Hydrogen in a quarter ball with a harmonic potential: hypervirial bounds

In atomic units, H = −½∇² − 1/r + 0.00125r² acts in the 3D continuum region r < 5, 0 < φ < π/2, with ψ = 0 at r = 5 and ψ = 0 on the flat part of the boundary. Use moments of the density to locate E, the lowest level with the angular factor sin²θ sin 2φ, and its force on the wall at r = R = 5, meaning −∂E/∂R at fixed potential. Levels are counted within that sector.

Bounds, including intermediate ones, are rounded outwards (lower ones down, upper ones up), and the e at which the search starts is rounded down. Gaps come from the printed numbers.

With r = 5x and e = 50E, u = r × (radial function) obeys −u″ + Qu = eu, where Q = 6/x² − 10/x + (25/16)x². Let ∫u² dx = 1 and w = u′(1)². For g(0) = 0, the commutator with g∂ + ∂g gives ⟨Dg⟩ = g(1)w, where Dg = ½g‴ + 2(e − Q)g′ − Q′g. So
  g = x: w = 2e + 10⟨1/x⟩ − (25/4)⟨x²⟩
  g = x²: w = 4e⟨x⟩ − 12⟨1/x⟩ + 30 − (75/8)⟨x³⟩
  g = x³: w = 6e⟨x²⟩ − 21 + 50⟨x⟩ − (25/2)⟨x⁴⟩
  g = x⁴: w = 8e⟨x³⟩ − 24⟨x⟩ + 70⟨x²⟩ − (125/8)⟨x⁵⟩
  g = x⁵: w = 10e⟨x⁴⟩ − 18⟨x²⟩ + 90⟨x³⟩ − (75/4)⟨x⁶⟩
  g = x⁶: w = 12e⟨x⁵⟩ + 110⟨x⁴⟩ − (175/8)⟨x⁷⟩
  g = x⁷: w = 14e⟨x⁶⟩ + 33⟨x⁴⟩ + 130⟨x⁵⟩ − 25⟨x⁸⟩
  g = x⁸: w = 16e⟨x⁷⟩ + 84⟨x⁵⟩ + 150⟨x⁶⟩ − (225/8)⟨x⁹⟩
If Dg > 0 inside and g(1) ≤ 0, the two sides have opposite signs, so no level has that e. Dg is linear in e, so checking two energies excludes all between. The windows below are placed knowing the levels, from local-energy bounds.

The term 0.00125r² is at least 0. Removing the wall at r = 5 lowers every level, to the Coulomb level n = 2 + 1 = 3, so E ≥ −1²/(2·3²) ≥ −0.05556. The search therefore starts at e = −3.

g = x − 2x² + x³ has g(1) = 0 and
  x·Dg = e(2x − 8x² + 6x³) + 34 − 81x + 50x² − (25/4)x³ + (75/4)x⁴ − (25/2)x⁵.
At e = −3 that is 34 − 87x + 74x² − (97/4)x³ + (75/4)x⁴ − (25/2)x⁵, whose coefficients of x^j(1 − x)^(5 − j) are 34, 83, 66, 63/4, 57/4, 3.
At e = 3 that is 34 − 75x + 26x² + (47/4)x³ + (75/4)x⁴ − (25/2)x⁵, which stays above 0.22 on 0 < x < 1, coming closest near x = 0.78.
This excludes −3 ≤ e ≤ 3.

g = x − 4x³ + 3x⁴ has g(1) = 0 and
  x·Dg = e(2x − 24x³ + 24x⁴) + 10 + 84x − 272x² + (815/4)x³ + 50x⁵ − (375/8)x⁶.
At e = 3 that is 10 + 90x − 272x² + (527/4)x³ + 72x⁴ + 50x⁵ − (375/8)x⁶, which stays above 4.8 on 0 < x < 1, coming closest near x = 0.67.
At e = 7 that is 10 + 98x − 272x² + (143/4)x³ + 168x⁴ + 50x⁵ − (375/8)x⁶, which stays above 0.66 on 0 < x < 1, coming closest near x = 0.68.
This excludes 3 ≤ e ≤ 7.

g = 2x − 14x² + 64x³ − 129x⁴ + 110x⁵ − 33x⁶ has g(1) = 0 and
  x·Dg = e(4x − 56x² + 384x³ − 1032x⁴ + 1100x⁵ − 396x⁶) + 188 − 1764x + 6296x² − (22045/2)x³ + (40125/4)x⁴ − 4430x⁵ + (16125/8)x⁶ − (4125/2)x⁷ + (5775/8)x⁸.
At e = 7 that is 188 − 1736x + 5904x² − (16669/2)x³ + (11229/4)x⁴ + 3270x⁵ − (6051/8)x⁶ − (4125/2)x⁷ + (5775/8)x⁸, which stays above 1.7 on 0 < x < 1, coming closest near x = 1.
At e = 12 that is 188 − 1716x + 5624x² − (12829/2)x³ − (9411/4)x⁴ + 8770x⁵ − (21891/8)x⁶ − (4125/2)x⁷ + (5775/8)x⁸, which stays above 0.26 on 0 < x < 1, coming closest near x = 0.65.
This excludes 7 ≤ e ≤ 12.

g = x − 16x² + 139x³ − 640x⁴ + 1508x⁵ − 1846x⁶ + 1122x⁷ − 268x⁸ has g(1) = 0 and
  x·Dg = e(2x − 64x² + 834x³ − 5120x⁴ + 15080x⁵ − 22152x⁶ + 15708x⁷ − 4288x⁸) + 202 − 3399x + 22310x² − (287801/4)x³ + 135870x⁴ − (335543/2)x⁵ + 133348x⁶ − 68475x⁷ + (161525/4)x⁸ − 28050x⁹ + (15075/2)x¹⁰.
At e = 28 that is 202 − 3343x + 20518x² − (194393/4)x³ − 7490x⁴ + (508937/2)x⁵ − 486908x⁶ + 371349x⁷ − (318731/4)x⁸ − 28050x⁹ + (15075/2)x¹⁰, which stays above 1.2 on 0 < x < 1, coming closest near x = 0.74.
At e = 38 that is 202 − 3323x + 19878x² − (161033/4)x³ − 58690x⁴ + (810537/2)x⁵ − 708428x⁶ + 528429x⁷ − (490251/4)x⁸ − 28050x⁹ + (15075/2)x¹⁰, which stays above 1.2 on 0 < x < 1, coming closest near x = 0.41.
This excludes 28 ≤ e ≤ 38.

Local-energy bounds show that the lowest level is the only one between e = 12 and 28, with the next Δ ≈ 45.5 higher. For each degree of g, linear programs extend chains of excluded windows inwards from those two values until the steps become small, each aimed part of the way to the known level and checked exactly. On what is left, any g with g(1) = 1 puts w between the extremes of Dg.
degree | new windows | e ≥ | e ≤ | gap/Δ | w ≥ | w ≤ | seconds
4 | 0 | 12 | 28 | 0.35 | 37 | 73 | 0.07
6 | 3 | 13 | 28 | 0.33 | 40 | 73 | 0.1
8 | 10 | 16.3 | 18.1 | 0.040 | 47.5 | 51.0 | 0.3
10 | 12 | 17.02 | 17.16 | 0.0031 | 48.81 | 49.09 | 0.4
12 | 14 | 17.0858 | 17.0933 | 1.6e-4 | 48.945 | 48.962 | 0.6
14 | 14 | 17.08899 | 17.08939 | 8.8e-6 | 48.95227 | 48.95310 | 0.8
The best of these give 0.3417798 ≤ E ≤ 0.3417878, and the force w/(2R³) = w/250 lies between 0.1958090 and 0.1958124.

The eigenfunction has e ≈ 17.09, ⟨1/x⟩ ≈ 1.730, ⟨x⟩ ≈ 0.6188 and ⟨x²⟩ ≈ 0.4043 (uncertified), so the first relation reads w ≈ 34.18 + 17.30 − 2.53 ≈ 49.0.